Handy–Bessis bounds for the double well 0.5x⁸ − 0.1x²

A particle on the whole line has H = p² + V, with V = 0.5x⁸ − 0.1x² and ħ = 2m = 1. V has local minima of −0.0276 at x ≈ ±0.607; a local maximum of 0 at x = 0. Bound the lowest level, E₀.

Bounds, including derived ones, are rounded outwards (lower ones down, upper ones up). Widths come from the printed numbers.

The lowest state has no node, so μₜ = ∫xᵗψ dx are the moments of a positive measure. For a test function h, (H − E)h = R with
  R = −h″ + (0.5x⁸ − 0.1x² − E)h.
At E = E₀, ∫Rψ dx = 0. Taking h = xᵗ for even t gives
  0.5μₜ₊₈ − 0.1μₜ₊₂ − Eμₜ − t(t − 1)μₜ₋₂ = 0
With μ₀ = 1, in terms of E, μ₂, μ₄ and μ₆,
  μ₈ = 2E + 0.2μ₂
  μ₁₀ = 4 + 2Eμ₂ + 0.2μ₄
  μ₁₂ = 24μ₂ + 2Eμ₄ + 0.2μ₆
  μ₁₄ = 0.4E + 0.04μ₂ + 60μ₄ + 2Eμ₆
  μ₁₆ = 0.8 + 4E² + 0.8Eμ₂ + 0.04μ₄ + 112μ₆

Their Hankel matrix must be positive. For instance,
  μ₄μ₈ − μ₆² = 2Eμ₄ + 0.2μ₂μ₄ − μ₆² ≥ 0
  μ₆μ₁₀ − μ₈² = −4E² − 0.8Eμ₂ + 4μ₆ − 0.04μ₂² + 2Eμ₂μ₆ + 0.2μ₄μ₆ ≥ 0
Where that fails, some h has R > 0, which the integral above forbids at E₀. At E = 0.6,
  h = x⁴ − 10x² + 26
  h″ = 12x² − 20
  R = 0.5x¹² − 5x¹⁰ + 13x⁸ − 0.1x⁶ + 0.4x⁴ − 8.6x² + 4.4
R is positive, with minimum 0.68 at x ≈ ±0.775. As h > 0 too, the local energy E + R/h exceeds E, and E₀ > 0.6 (Barta).
At E = 0.93,
  h = x¹⁰ + 1000x⁶ + 1000x⁴ − 33000x² + 70000
  h″ = 90x⁸ + 30000x⁴ + 12000x² − 66000
  R = 0.5x¹⁸ + 500x¹⁴ + 499.9x¹² − 16500.93x¹⁰ + 34810x⁸ − 1030x⁶ − 27630x⁴ + 11690x² + 900
R is positive, with minimum 870 at x ≈ ±0.831. Also h > 0, so E₀ > 0.93.
At E = 1.4,
  h = x⁶ − 20x⁴ + 120x² − 180
  h″ = 30x⁴ − 240x² + 240
  R = 0.5x¹⁴ − 10x¹² + 60x¹⁰ − 90.1x⁸ + 0.6x⁶ − 14x⁴ + 90x² + 12
R is positive, with minimum 5.8 at x ≈ ±1.29. Here h changes sign at x ≈ ±1.50. Kept only where h < 0, so that hR < 0, the test function is a trial state of energy below E, so E₀ < 1.4.
At E = 1.13,
  h = x⁸ − 7x⁶ + 97x² − 183
  h″ = 56x⁶ − 210x⁴ + 194
  R = 0.5x¹⁶ − 3.5x¹⁴ + 48.4x¹⁰ − 91.93x⁸ − 48.09x⁶ + 200.3x⁴ − 91.31x² + 12.79
R is positive, with minimum 1.4 at x ≈ ±0.518. Here h changes sign at x ≈ ±1.73, so E₀ < 1.13.
The table has the best bounds found as more moments are used, each with an exactly checked h. Diagonalization guides the search for E. The interval's width is relative to the first excitation energy, E₁ − E₀ ≈ 3.03.

moments up to | largest parity block | E₀ | width | seconds
x⁸ | 3 | ≥ −0.1 | — | 0.02
x¹⁰ | 3 | ≥ −0.1 | — | 0.03
x¹² | 4 | ≥ 0.73 | — | 0.03
x¹⁴ | 4 | [0.95, 1.32] | 0.12 | 0.03
x¹⁶ | 5 | [0.95, 1.11] | 0.053 | 0.03
x²⁰ | 6 | [1.024, 1.061] | 0.012 | 0.04
x²⁴ | 7 | [1.027, 1.0362] | 0.0030 | 0.05
x²⁸ | 8 | [1.03489, 1.0362] | 4.3×10⁻⁴ | 0.06
x³² | 9 | [1.03495, 1.03517] | 7.3×10⁻⁵ | 0.08
x⁴⁰ | 11 | [1.0351105, 1.0351146] | 1.4×10⁻⁶ | 0.1

Any positive factor may multiply both the measure and the test function, which changes the recursion. With moments up to x¹⁴, and factors scaled to the diagonalized state's size:

factor | E₀ | width
exp(−0.3x²) | [0.92, 1.40] | 0.16
exp(−0.8x²) | [0.74, 1.16] | 0.14
exp(−2x²) | [0.96, 1.47] | 0.17
exp(−0.2x⁴) | [0.76, 1.15] | 0.13
exp(−0.5x⁴) | [−13.8, 1.19] | 4.9
exp(−x⁴) | ≤ 1.52 | —

None of these factors narrows the interval.

Perturbation theory about the oscillator 2.56x², whose lowest state is exp(−0.8x²), multiplies that state by 1 + h₁ + h₂ + …, with
  h₁ = (649929x² − 525000x⁴ − 224000x⁶ − 76800x⁸)/3932160
Its partial sums, of the terms as rounded, compare with the best bounds on E₀ as follows.

order | energy term | sum | (sum − nearer bound)/(E₁ − E₀)
0 and 1 | ≈ 1.269 | 1.269 | 0.077
2 | ≈ −3.013 | −1.744 | −0.92
3 | ≈ 119.615 | 117.871 | 39

Let E* be the lowest level for odd states. With test functions x h,
  R = −h″ − 2x⁻¹h′ + (0.5x⁸ − 0.1x² − E)h
  0.5μₜ₊₈ − 0.1μₜ₊₂ − Eμₜ − t(t + 1)μₜ₋₂ = 0
  μ₈ = 2E + 0.2μ₂
  μ₁₀ = 12 + 2Eμ₂ + 0.2μ₄
  μ₁₂ = 40μ₂ + 2Eμ₄ + 0.2μ₆
At E = 3.9,
  h = x¹⁰ − 15x⁸ + 50x⁶ + 240x⁴ − 1670x² + 2560
  h′ = 10x⁹ − 120x⁷ + 300x⁵ + 960x³ − 3340x
  h″ = 90x⁸ − 840x⁶ + 1500x⁴ + 2880x² − 3340
  R = 0.5x¹⁸ − 7.5x¹⁶ + 25x¹⁴ + 119.9x¹² − 837.4x¹⁰ + 1223.5x⁸ + 861x⁶ − 2869x⁴ + 1457x² + 36
R is positive, with minimum 2.0 at x ≈ ±1.04. Also h > 0, so E* > 3.9.
At E = 4.2,
  h = x⁸ − 4x⁶ − 30x⁴ + 193x² − 284.6
  h′ = 8x⁷ − 24x⁵ − 120x³ + 386x
  h″ = 56x⁶ − 120x⁴ − 360x² + 386
  R = 0.5x¹⁶ − 2x¹⁴ − 15x¹² + 96.4x¹⁰ − 146.1x⁸ − 52.2x⁶ + 274.7x⁴ − 182.14x² + 37.32
R is positive, with minimum 1.9 at x ≈ ±0.678. Here h changes sign at x ≈ ±1.80, so E* < 4.2.
Moments up to x⁴⁰ put E* in [4.0679449, 4.067959], and E* − E₀ in [3.0328303, 3.0328485].